Five quantum particles joined as the complete multipartite graph K(2, 3): bounds from springs

Five distinguishable particles of mass 1, except that number 5 has mass 4, move in the three-dimensional continuum at zero total momentum. They are bonded along 13, 14, 15, 23, 24, 25, and H = Σpᵢ²/2mᵢ + Σ_bonds v(r), with ħ = 1. Bound the ground-state energy E for v = −1/r and v = r³.

Bounds are rounded outwards (lower ones down, upper ones up), and the constants in their formulas in the safe direction. Percentages come from the printed numbers.

If the kinetic energy is at least Σap², with each p conjugate to its bond, then E is at least the sum of the lowest levels e(a) of ap² + v. The naive split divides each particle's 1/2m equally among its bonds. Any springs kr²/2 on the bonds give a split that wastes nothing: if their ground state has ⟨r²⟩ = (3/2)D on a bond, then a = kD²/2 and p = Σₗ⟨rₗ·r⟩pₗ/⟨r²⟩ (optimized Hall–Post). In the tables D, a and e are rounded down in turn, and sums count each bond of a row. For k = 1 the normal modes' z = ω² solve (z − 2)(z − 3)(2z² − 11z + 8) = 0, and are 0.863, 2, 3, 4.64, so Σω = ΣD ≈ 6.23.
bonds | naive a | D | a
13, 14, 23, 24 | 1/6 + 1/4 = 5/12 | 1.12889 | 0.63719
15, 25 | 1/6 + 1/16 = 11/48 | 0.85645 | 0.36675

For v = −1/r, scaling gives e(a) = −0.25/a. The best springs obey k ∝ 1/D^(3/2), solved by iteration (0.03 s) and rounded.
bond | naive e | e at k = 1 | tuned k | D | a | e
13 (×4) | −0.6000 | −0.3924 | 0.45 | 1.6033 | 0.5783 | −0.4324
15 (×2) | −1.0910 | −0.6817 | 1 | 0.9435 | 0.4450 | −0.5618
Summing over bonds gives E ≥ −4.5820 (naive), −2.9330 (k = 1) and −2.8532 (tuned k). Parabolas α + 0.125 kr²/2 that touch v lie above it, so envelope theory gives Σα + (3/2)Σω ≤ −3.7989 + 7.1598 × √0.125, and E ≤ −1.2675. A Gaussian with variances sD has ⟨H⟩ ≤ 1.7900/s − 4.1632/√s, so E ≤ −2.4207 at s = 0.739. Write it as exp(−ρ²/4s). Any function of this hyperradius ρ sees at most −0.59667∇² − 13.497/ρ in 12 dimensions, the operator that reproduces those terms, so E ≤ −2.5232. A sum of 50 Gaussians reaches −2.6832 (6.8 s).
Thus −2.8532 ≤ E ≤ −2.6832. Relative to the best upper bound, the three splits fall short by 71%, 9.3% and 6.3%, and the envelope misses by 53%. Tuning the springs closes 32% of the gap left at k = 1.

For v = r³, scaling gives e(a) ≥ 3.45056 a^(3/5). The best springs obey k ∝ √D, solved by iteration (0.04 s) and rounded.
bond | naive e | e at k = 1 | tuned k | D | a | e
13 (×4) | 2.040 | 2.63300 | 1 | 1.13530 | 0.64445 | 2.65095
15 (×2) | 1.425 | 1.89021 | 0.89 | 0.89384 | 0.35553 | 1.85530
Summing over bonds gives E ≥ 11.010 (naive), 14.31242 (k = 1) and 14.31440 (tuned k). Parabolas α + 2.98 kr²/2 that touch v lie below it, so envelope theory gives Σα + (3/2)Σω ≥ −2.652 + 9.198 × √2.98, and E ≥ 13.226. A Gaussian with variances sD has ⟨H⟩ ≤ 2.2996/s + 41.675 s^(3/2), so E ≤ 14.363 at s = 0.267. Functions of its hyperradius see at most −0.76654∇² + 0.94489 ρ³ in 12 dimensions, so E ≤ 14.346. A sum of 50 Gaussians reaches 14.329 (2.6 s).
Thus 14.31440 ≤ E ≤ 14.329. Relative to the best upper bound, the three splits fall short by 23%, 0.12% and 0.10%, and the envelope misses by 7.7%. Tuning the springs closes 12% of the gap left at k = 1.